Pairing of 35 active spin-½ atoms in shells of an isotropic three-dimensional trap: quasi-spin bounds

Above one frozen level, the model keeps four levels at ε = 0, 1, 2, 3 (in model units), with room for 3, 6, 10, 15 time-reversed pairs. Of the 35 spin-½ atoms, one in level 3 stays unpaired (seniority 1), and its fixed energy 2 is left out. With p_j pairs in level j, and S₊ = Σ S_j₊ creating a pair in any state,
H = 2 p₂ + 4 p₃ + 6 p₄ − G S₊S₋, G = 0.05.
Bound the lowest energy E in this sector.

Bounds are rounded outwards (lower ones down, upper ones up), and the terms that go into them to the safe side. Gaps come from the printed numbers, unless stated otherwise.

Blocking leaves Ω = 3, 6, 9, 15 places for 17 pairs. The levels are quasi-spins 3/2, 3, 9/2, 15/2, with S_j₊S_j₋ = p_j(Ω_j − p_j + 1). The Fermi sea p = (3, 6, 8, 0) gives E ≤ 44 − 0.05·(3·1 + 6·1 + 8·2) = 42.75. The total quasi-spin is ≤ 33/2, so its Casimir gives S₊S₋ ≤ 17·17 = 289 and E ≥ 44 − 0.05·289 = 29.55. The state φ that attains 289 fills each level to 17/33, and has energy (17/33)·138 − 14.45 ≤ 56.641.

Pair vibrations (RPA). Close the lowest three levels, with 18 pairs and energy 48. Let b = S_j₋/√Ω_j above and S_j₊/√Ω_j below. Then b†b is at most the number of excitations and [b, b†] ≤ 1, so Bogoliubov's sum of squares for true bosons, if stable, still bounds H from below. Give the bosons the coupling 0.037, and bound the other 0.013 of G by the Casimir. The modes solve
3/z + 6/(z − 2) + 9/(z − 4) + 15/(6 − z) = 1/0.037.
At z = 4.7237 the left side is at most 0.6351 + 2.2029 + 12.4361 + 11.7528 < 1/0.037, so this chemical potential is stable, and the roots below that are ≤ 0.1002, 2.2242 and 4.7237. Their shifts from the closed levels give the zero-point energy, and the missing pair counts at the chemical potential, so E ≥ 48 − 4.7237 − (0.1002 − 0) − (2.2242 − 2) − (4.7237 − 4) − 0.013·289 ≥ 38.471.

Barta. No off-diagonal element of H is positive, so E is at least the least local energy Hψ/ψ of any ψ > 0. With the amplitude Π x_j^p_j on each placement of the 17 pairs, Hψ/ψ = Σ 2ε_j p_j − G[17 + (Σ p_j/x_j)(Σ (Ω_j − p_j) x_j)]. For x = 1, 0.67, 0.5, 0.15, the five lowest of the 275 fillings p and the highest are
(3, 6, 8, 0): 44 − 0.05·(17 + 27.9553·2.75) ≥ 39.306
(3, 6, 7, 1): 46 − 0.05·(17 + 32.6219·3.1) ≥ 40.093
(2, 0, 0, 15): 90 − 0.05·(17 + 102·9.52) ≥ 40.598
(1, 1, 0, 15): 92 − 0.05·(17 + 102.4926·9.85) ≥ 40.672
(3, 6, 6, 2): 48 − 0.05·(17 + 37.2886·3.45) ≥ 40.717
(0, 0, 9, 8): 84 − 0.05·(17 + (214/3)·8.07) ≥ 54.367
So E ≥ 39.306.

Two-level pieces. Write H as a sum of three pieces, each with one step of the spectrum and a share of G, so that E is at least the sum of their minima. With q pairs above level k, a piece is tridiagonal in q, for two quasi-spins that Perron–Frobenius makes maximal.
k | piece | quasi-spins | q | lowest ≥
1 | 2 q − 0.0005 S₊S₋ | 3/2, 15 | 14 to 17 | 27.8794
2 | 2 q − 0.0065 S₊S₋ | 9/2, 12 | 8 to 17 | 15.0287
3 | 2 q − 0.043 S₊S₋ | 9, 15/2 | 0 to 15 | −2.9330
Piece 1 has diagonal (27.8795, 29.878, 31.8785, 33.881) and off-diagonal −0.0005·(√720, √960, √714). Shifted by −27.8794, its pivots are 0.000100, 0.199, 4.00, 6.0 > 0.
Summing all three, E ≥ 39.975.

Cauchy–Schwarz. Here the hole ordering S₊S₋ = S₋S₊ + 1 does better. With weights w = 0.031, 0.103, 0.363, 0.503 of sum 1, S₋S₊ ≤ Σ S_j₋S_j₊/w_j, so H ≥ Σ f_j(p_j) − 0.05 with convex f_j:
f₁ = −(0.05/0.031)(p + 1)(3 − p), increments −1.613, 1.613, 4.839
f₂ = 2 p − (0.05/0.103)(p + 1)(6 − p), increments 0.058, 1.029, 2.000, 2.971, 3.942, 4.913
f₃ = 4 p − (0.05/0.363)(p + 1)(9 − p), increments 3.036, 3.311, 3.587, 3.862, …, 5.240
f₄ = 6 p − (0.05/0.503)(p + 1)(15 − p), increments 4.708, 4.907, 5.105, 5.304, …, 7.491
The 17 smallest increments end at 4.907 (next: 4.913) and give p = (3, 5, 7, 2), so E ≥ 0 + 7.0873 + 25.7961 + 8.1232 − 0.05 ≥ 40.956.

The projected BCS state (S₁₊ + 0.59 S₂₊ + 0.2 S₃₊ + 0.034 S₄₊)¹⁷|blocked⟩/17! has a squared norm of about 4.82×10⁻¹³, the t¹⁷ coefficient of (1 + t)³ (1 + 0.3481 t)⁶ (1 + 0.04 t)⁹ (1 + 0.001156 t)¹⁵. It has ⟨p⟩ ≈ 2.97, 5.83, 7.07, 1.14 and, from unrounded values, Σ 2ε_j⟨p_j⟩ ≤ 46.73848 and ⟨S₊S₋⟩ ≥ 102.07917, so E ≤ 46.73848 − 0.05·102.07917 ≤ 41.6346. Barta's least and greatest local energies Hψ/ψ for a converged ψ > 0 (275 components, 20 ms) give 41.5934 ≤ E ≤ 41.5935, with ⟨p⟩ ≈ 2.97, 5.83, 7.12, 1.09. That upper bound is a gain of 1.1565 on the sea, of which this projected state misses 3.6%.

The column G = 0.05 gives the gap from each lower bound above to 41.5935, as a share of that gain. The other two use their own gains, and retuned, unrounded bounds.
method | G = 0.0125 | G = 0.05 | G = 0.2 | time
Casimir | 9749% | 1041% | 72% | <1 ms
bosons | 86% | 270% | 43% | 60 ms
Barta | 702% | 198% | 7.4% | 40 ms
two-level pieces | 383% | 140% | 7.0% | 90 ms
Cauchy–Schwarz | 844% | 55% | 24% | 90 ms